Bounds on the magnetization curve of the spin-1 Heisenberg antiferromagnet on the square-octagon lattice, J = (1/2, 1)

Spins 1 sit on the infinite square-octagon lattice (4.8²). Its 2D cell has four sites (A1 to A4), and A4(0,−1) is A4 shifted by (0,−1) cells. Each cell's six bonds form two symmetry classes:
class 1, J₁ = 1/2: A1–A2, A1–A3, A2–A4, A3–A4 (making squares)
class 2, J₂ = 1: A1–A4(0,−1), A2–A3(1,0) (making dimers)
H = Σ J Sᵢ·Sⱼ − h Σ Sᶻᵢ counts each bond once, with ħ = 1. Bound the ground-state energy per site e at every h ≥ 0, and the field h* at which all spins become polarized.

Decimal bounds and ranges are rounded outwards (lower ends down, upper ends up). Gaps come from the rounded bounds.

Let c₁, c₂ be the mean of ⟨S·S⟩ over each class, and m that of ⟨Sᶻ⟩. Then e = (1/2)c₁ + (1/2)c₂ − hm. A piece with total spin T has Tᶻ ≤ T, so any rising line under its levels, plotted against T, is an operator inequality in Tᶻ. Averaged over the piece's symmetry copies, it holds for these means in any state. S₁, S₂, … are a piece's spins as listed, and a sum of spins shares its letter with its quantum number.

The bond A1–A2 has levels −2, −1, 1 at T = 0, 1, 2, so c₁ ≥ max[−2, 2m − 2, 4m − 3].
The bond A1–A4(0,−1) likewise gives c₂ ≥ max[−2, 2m − 2, 4m − 3].
(a) On the three-arm star {A1, A2, A3, A4(0,−1)}, K = S₂+S₃+S₄ and T = S₁+K give S₁·K = (1/2)T(T+1) − (1/2)K(K+1) − 1. Its lowest level for each T is −2, −3, −4, −1, 3 at T = 0, 1, 2, 3, 4, and Tᶻ averages to 4m. So
  2c₁ + c₂ ≥ max[−4, 12m − 10, 16m − 13].
(b) On the square {A1, A4, A2, A3} (opposite corners first), K = S₁+S₂, L = S₃+S₄ and T = K+L give K·L = (1/2)T(T+1) − (1/2)L(L+1) − (1/2)K(K+1). Its lowest level for each T is −6, −5, −3, 0, 4 at T = 0, 1, 2, 3, 4, and Tᶻ averages to 4m. So
  4c₁ ≥ max[−6, 4m − 6, 8m − 7, 12m − 9, 16m − 12].

Minimizing e under these, with c₁ ≤ 1, c₂ ≤ 1 and |m| ≤ 1, gives a broken line:
h | optimal c₁, c₂ | optimal m | e ≥
0 to 1/2 | −1, −2 | 0 | −3/2
1/2 to 2 | −5/4, −3/2 | 1/4 | −11/8 − (1/4)h
2 to 7/2 | −3/4, −1 | 1/2 | −7/8 − (1/2)h
7/2 to 4 | 0, 0 | 3/4 | −(3/4)h
above 4 | 1, 1 | 1 | 1 − h
As e is concave in h, and its slope is at least −1, only the corners need proof, each by a positive combination of the inequalities:
  h = 0: e = (1/4)c₂ + (1/4)(2c₁ + c₂) ≥ −1/2 − 1 = −3/2
  h = 1/2: e = (1/4)(c₂ − 2m) + (1/4)(2c₁ + c₂) ≥ −1/2 − 1 = −3/2
  h = 2: e = (1/2)(c₂ − 2m) + (1/2)(c₁ − 2m) ≥ −1 − 7/8 = −15/8
  h = 7/2: e = (1/2)(c₂ − 4m) + (1/2)(c₁ − 3m) ≥ −3/2 − 9/8 = −21/8
  h = 4: e = (1/2)(c₁ − 4m) + (1/2)(c₂ − 4m) ≥ −3/2 − 3/2 = −3

Trial states give upper bounds. In the cone state the spins have azimuth 0° at A1, 180° at A2, 180° at A3, 0° at A4, advancing by 180° and 180° per cell along the axes, and one polar angle θ. So e ≤ −sin²θ + cos²θ − h cos θ, which is least at cos θ = (1/4)h, up to 1.
State 1 has each class-2 bond at its lowest level with T = Tᶻ = 0: c₁ = 0, c₂ = −2 and m = 0, so e ≤ −1.
State 2 has all spins up: c₁ = 1, c₂ = 1 and m = 1, so e ≤ 1 − h.

The pieces are added one at a time below. Gaps are relative to 1.000, the size of the trial energy at h = 0. The last column is what the inequalities allow once e is at most the trial energy, before that is rounded.
h | e ≥ from bonds | with (a) | with (b) | e ≤ | gap | m over its saturated value
0 | −2.000 | −1.500 | −1.500 | −1.000 (state 1) | 50% | ≤ 0.44
1 | −2.000 | −1.667 | −1.625 | −1.125 (cone) | 50% | ≤ 0.60
2 | −2.000 | −2.000 | −1.875 | −1.500 (cone) | 38% | ≤ 0.75
3 | −2.500 | −2.500 | −2.375 | −2.125 (cone) | 25% | 0.25 to 0.88

Above h = 4 the lower bound equals the polarized state's energy, so h* ≤ 4. The cone is lower than that state up to h = 4. So h* = 4 exactly.